One electron in FH₃¹¹⁺, with neighbouring nuclei 0.5 bohr apart

Nuclei of charges 9, 1, 1 and 1 are fixed with the last three 0.5 bohr from the first, along x, −x and y. In atomic units and in the continuum, an electron has h = −∇²/2 − Σ Zₖ/rₖ. Bound its lowest level E.

Final and intermediate bounds are rounded outwards (lower ones down, upper ones up), with their coefficients rounded in the safe direction and distances between nuclei down. Gaps come from the printed bounds.

1. The united atom. With kinetic shares 3/4, 1/12, 1/12, 1/12, h is an average of atoms of charge 12, so E ≥ −12²/2 = −72.

2. One function on each nucleus. With K = (κ² − ∇²)/2, each 1/rₖ is K/κ on e^(−κrₖ) and at most K/(2κ) on its K-orthogonal complement (Coulomb Sturmians). In K's inner product their normalized overlap is S = (1 + κd)e^(−κd) at distance d. So h's nth level is at least −κ²/2 if Σ Zₖ + λₙ ≤ 2κ, where λₙ is the nth largest eigenvalue of SₖₗZₗ.
At κ = 10.6, S is at most 0.0315 (d = 0.5), 0.0048 (d = 0.5√2) and 0.0003 (d = 1), and λ₁ is at most the largest row sum with the weights 1, 0.035, 0.035, 0.035:
nucleus 1: 9 + 0.105·0.0315 ≤ 9.004
nuclei 2 and 3: 1 + (9·0.0315 + 0.035·0.0048 + 0.035·0.0003)/0.035 ≤ 9.106
nucleus 4: 1 + (9·0.0315 + 0.07·0.0048)/0.035 ≤ 9.110
As 12 + 9.110 ≤ 2·10.6, E ≥ −10.6²/2 = −56.18.

3. A ball around each nucleus. For any vector field F, −∇² ≥ div F − F². Take F outward, of size Z(1 − x²) with x = r/a, in disjoint balls of radius a, and zero outside. In a ball that leaves the potential −W, with W ≤ Z²(1 − x²)²/2 + 2Zx/a + Σ Zₖ/(dₖ − ax), summed over the other nuclei at distances dₖ. That sum is convex, so it lies below its chord. The resulting quartic is convex for x ≥ 0.6, and below that x² − x⁴/2 ≥ 0.82x². Outside the balls the attraction is harmonic, so it peaks on a surface, where it's below W. Hence E ≥ −max W.
Nucleus 1, a = 0.35: the chord runs from 3/0.5 = 6 to 3/0.15 = 20, so
W ≤ 46.5 + 65.43x − 81x² + 81x⁴/2 ≤ max(46.5 + 65.43²/(4·66.42), 71.43) = 71.43.
Nuclei 2 and 3, a = 0.15: the chord runs from 9/0.5 + 1/0.7071 + 1 ≤ 20.42 to 9/0.35 + 1/0.5571 + 1/0.85 ≤ 28.69, so
W ≤ 20.92 + 21.61x − x² + x⁴/2 ≤ max(20.92 + 0.6·21.61 − 0.36·0.82, 42.03) = 42.03.
Nucleus 4, a = 0.15: the chord runs from 9/0.5 + 2/0.7071 ≤ 20.83 to 9/0.35 + 2/0.5571 ≤ 29.31, so
W ≤ 21.33 + 21.82x − x² + x⁴/2 ≤ max(21.33 + 0.6·21.82 − 0.36·0.82, 42.65) = 42.65.
So E ≥ −71.43.

4. A trial state. Put e^(−s) at nucleus 1, with s = 9r. Its kinetic energy is (1/2)·9², and its potential is 9·v(s), with v = 1/s − (1/s + 1)e^(−2s).
Charge 9 at the centre: v = 1.
Charge 3 at distance 0.5: s = 4.5 and v ≥ 0.22207.
So E ≤ (1/2)·9² − 9·(9 + 3·0.22207) ≤ −46.49.

Result: −56.18 ≤ E ≤ −46.49. Relative to the trial state's total binding, 46.49, the gaps are 54.9% (united atom), 20.8% (Sturmians) and 53.6% (balls). The nuclei repel by 27/0.5 + 2/(0.5√2) + 1 ≥ 57.82, so the total is at least 1.64, above the −81/2 of separated nuclei.

Second case. Nuclei of charges 9, 1, 1 and 1 are fixed with the last three 1.2 bohr from the first, along x, −x and y.

1. The united atom. As in the last case.

2. A ball around each nucleus.
Nucleus 1, a = 0.84: the chord runs from 3/1.2 = 2.5 to 3/0.36 ≤ 8.334, so
W ≤ 43 + 27.27x − 81x² + 81x⁴/2 ≤ max(43 + 27.27²/(4·66.42), 29.77) ≤ 45.80.
Nuclei 2 and 3, a = 0.36: the chord runs from 9/1.2 + 1/1.697 + 1/2.4 ≤ 8.506 to 9/0.84 + 1/1.337 + 1/2.04 ≤ 11.96, so
W ≤ 9.006 + 9.010x − x² + x⁴/2 ≤ max(9.006 + 0.6·9.010 − 0.36·0.82, 17.516) ≤ 17.52.
Nucleus 4, a = 0.36: the chord runs from 9/1.2 + 2/1.697 ≤ 8.679 to 9/0.84 + 2/1.337 ≤ 12.22, so
W ≤ 9.179 + 9.097x − x² + x⁴/2 ≤ max(9.179 + 0.6·9.097 − 0.36·0.82, 17.776) ≤ 17.78.
So E ≥ −45.8.

3. A trial state. Put e^(−s) at nucleus 1, with s = 9r. Its kinetic energy is (1/2)·9², and its potential is 9·v(s), with v = 1/s − (1/s + 1)e^(−2s).
Charge 9 at the centre: v = 1.
Charge 3 at distance 1.2: s = 10.8 and v ≥ 0.092592.
So E ≤ (1/2)·9² − 9·(9 + 3·0.092592) ≤ −42.99.

Result: −45.8 ≤ E ≤ −42.99. Relative to the trial state's total binding, 42.99, the gaps are 67.5% (united atom) and 6.5% (balls). The nuclei repel by 27/1.2 + 2/(1.2√2) + 1/2.4 ≥ 24.09, so the total is at least −21.71, above the −81/2 of separated nuclei.

Third case. Nuclei of charges 9, 1, 1 and 1 are fixed with the last three 2 bohr from the first, along x, −x and y.

1. The united atom. As in the last case.

2. A ball around each nucleus.
Nucleus 1, a = 1.4: the chord runs from 3/2 = 1.5 to 3/0.6 = 5, so
W ≤ 42 + 16.36x − 81x² + 81x⁴/2 ≤ max(42 + 16.36²/(4·66.42), 17.86) ≤ 43.01.
Nuclei 2 and 3, a = 0.6: the chord runs from 9/2 + 1/2.828 + 1/4 ≤ 5.104 to 9/1.4 + 1/2.228 + 1/3.4 ≤ 7.172, so
W ≤ 5.604 + 5.402x − x² + x⁴/2 ≤ max(5.604 + 0.6·5.402 − 0.36·0.82, 10.506) ≤ 10.51.
Nucleus 4, a = 0.6: the chord runs from 9/2 + 2/2.828 ≤ 5.208 to 9/1.4 + 2/2.228 ≤ 7.327, so
W ≤ 5.708 + 5.453x − x² + x⁴/2 ≤ max(5.708 + 0.6·5.453 − 0.36·0.82, 10.661) ≤ 10.67.
So E ≥ −43.01.

3. A trial state. Put e^(−s) at nucleus 1, with s = 9r. Its kinetic energy is (1/2)·9², and its potential is 9·v(s), with v = 1/s − (1/s + 1)e^(−2s).
Charge 9 at the centre: v = 1.
Charge 3 at distance 2: s = 18 and v ≥ 0.055555.
So E ≤ (1/2)·9² − 9·(9 + 3·0.055555) ≤ −41.99.

Result: −43.01 ≤ E ≤ −41.99. Relative to the trial state's total binding, 41.99, the gaps are 71.5% (united atom) and 2.4% (balls). The nuclei repel by 27/2 + 2/(2√2) + 1/4 ≥ 14.45, so the total is at least −28.56, above the −81/2 of separated nuclei.